The hyperfine ground state of an organic radical with 24 nuclei

A spin 1/2, S₁, has H = Σ A S₁·I (model values, MHz) with 2 × ¹⁹F (I = 1/2, A = 50), 3 × ¹³C (I = 1/2, A = 12), 6 × ¹⁹F (I = 1/2, A = 8), 4 × ¹H (I = 1/2, A = 5), 6 × ²H (I = 1, A = 1), 1 × ¹⁹F (I = 1/2, A = −20), 1 × ¹H (I = 1/2, A = −30) and 1 × ¹H (I = 1/2, A = −40). Bound the lowest energy E₀.

Bounds are rounded outwards (lower ones down, upper ones up), term by term in the sums for δ. Errors come from the printed bounds.

E₀ is at least the sum of the minima of H's parts, and for spins a ≤ b a dot product lies between −a(b+1) and ab. Nucleus by nucleus, E₀ ≥ −2×50×(1/2)×(1/2 + 1) − 3×12×(1/2)×(1/2 + 1) − 6×8×(1/2)×(1/2 + 1) − 4×5×(1/2)×(1/2 + 1) − 6×1×(1/2)×(1 + 1) − 20×(1/2)×(1/2) − 30×(1/2)×(1/2) − 40×(1/2)×(1/2) = −181.5.

Call the groups' total spins S₂ to S₉. A star of bonds has no sign problem, so by Perron–Frobenius the ground state has each at its largest size, K = 2×1/2 = 1 for S₂, 3×1/2 = 3/2 for S₃, 6×1/2 = 3 for S₄, 4×1/2 = 2 for S₅, 6×1 = 6 for S₆, 1/2 for S₇, 1/2 for S₈ and 1/2 for S₉. Lieb–Mattis gives its total spin, S = |1 + 3/2 + 3 + 2 + 6 − 1/2 − 1/2 − 1/2 − 1/2| = 23/2. The collinear state gives E₀ ≤ −(1/2)×(50×1 + 12×3/2 + 8×3 + 5×2 + 1×6 + 20×1/2 + 30×1/2 + 40×1/2) = −76.5, and group by group E₀ ≥ −50×(1/2)×(1 + 1) − 12×(1/2)×(3/2 + 1) − 8×(1/2)×(3 + 1) − 5×(1/2)×(2 + 1) − 1×(1/2)×(6 + 1) − 20×(1/2)×(1/2) − 30×(1/2)×(1/2) − 40×(1/2)×(1/2) = −114.5.

Slice the couplings into nested layers, each with one coupling to a sum of spins S(…):
  38 S₁·S₂ ≥ −38×(1/2)×(1 + 1) = −38
  4 S₁·S(2,3) ≥ −4×(1/2)×(5/2 + 1) = −7
  3 S₁·S(2,3,4) ≥ −3×(1/2)×(11/2 + 1) = −9.75
  4 S₁·S(2,3,4,5) ≥ −4×(1/2)×(15/2 + 1) = −17
  S₁·S(2…6) ≥ −1×(1/2)×(27/2 + 1) = −7.25
  −20 S₁·S₇ ≥ −20×(1/2)×(1/2) = −5
  −30 S₁·S₈ ≥ −30×(1/2)×(1/2) = −7.5
  −40 S₁·S₉ ≥ −40×(1/2)×(1/2) = −10
So E₀ ≥ −101.5.

The negative couplings give at least −22.5, and the positive ones can be treated better. For spin 1/2 and A > 0 the ground state has every group up and the central spin down, mixed with single flip-flops. Its energy is −ΣAK/2 − δ, where the secular equation reads δ = Σ A²K/(2ΣAK + 2δ − A). Here 2ΣAK = 216 and A²K = 50²×1 = 2500, 12²×3/2 = 216, 8²×3 = 192, 5²×2 = 50, 1²×6 = 6. The right side falls with δ, so upper and lower bounds alternate, starting from half the largest A:
  δ ≤ 25 gives δ ≥ 2500/216 + 216/254 + 192/258 + 50/261 + 6/265 ≥ 11.57 + 0.85 + 0.74 + 0.19 + 0.02 = 13.37
  δ ≥ 13.37 gives δ ≤ 2500/192.74 + 216/230.74 + 192/234.74 + 50/237.74 + 6/241.74 ≤ 12.98 + 0.94 + 0.82 + 0.22 + 0.03 = 14.99
  δ ≤ 14.99 gives δ ≥ 2500/195.98 + 216/233.98 + 192/237.98 + 50/240.98 + 6/244.98 ≥ 12.756 + 0.923 + 0.806 + 0.207 + 0.024 = 14.716
  δ ≥ 14.716 gives δ ≤ 2500/195.432 + 216/233.432 + 192/237.432 + 50/240.432 + 6/244.432 ≤ 12.793 + 0.926 + 0.809 + 0.208 + 0.025 = 14.761
So E₀ ≥ −22.5 − (216/4 + 14.761) = −91.261.

From above, couple spins of sizes a and b to c (a ⊗ b → c), step by step. In a coupled state Sᵢ acts as gᵢS(X) (projection theorem), with g = 1 at first. Joining X to Y adds the energy G times the product S(X)·S(Y), where G = Σ A gᵢgⱼ over the bonds between them:
  Align S(1,7,8,9) to 2: g = 1/4, inner bonds −20×0.25 − 30×0.25 − 40×0.25 = −22.5.
  Align S(3,4,5) to 13/2: g = 3/13 for spin 3/2, 4/13 for spin 2 and 6/13 for spin 3.
  S(1,7,8,9) with S₂, 2 ⊗ 1 → 1: product (2 − 6 − 2)/2 = −3, G = 50×(1/4) = 12.5, energy −37.5; g scales by (6 − 3)/2 = 3/2 and −1/2.
  S(1,2,7,8,9) with S(3,4,5), 1 ⊗ 13/2 → 11/2: product (35.75 − 2 − 48.75)/2 = −7.5, G = 12×(3/13)×(3/8) + 8×(3/8)×(6/13) + 5×(4/13)×(3/8) = 3, energy −22.5; g scales by (2 − 7.5)/35.75 = −2/13 and 15/13.
  S(1…5,7,8,9) with S₆, 11/2 ⊗ 6 → 23/2: product (143.75 − 35.75 − 42)/2 = 33, G = 1×(−3/52) = −3/52, energy −99/52.
So E₀ ≤ −2×22.5 − 37.5 − 99/52 = −4389/52, with S = 23/2.

Diagonalizing 311 states certifies −89.394 ≤ E₀ ≤ −89.393 MHz. Measured from the upper end, and relative to the 12.893 that it gains below the collinear state, the errors are 714% for nuclei, 195% for groups, 94% for layers, 14% for δ and 39% for the coupled state. At total Sᶻ = 23/2, ⟨Sᶻ⟩ ≈ −0.381 for S₁, 0.824 for S₂, 1.437 for S₃, 2.928 for S₄, 1.977 for S₅, 5.996 for S₆, −0.433 for S₇, −0.427 for S₈ and −0.423 for S₉, which add up to it apart from rounding.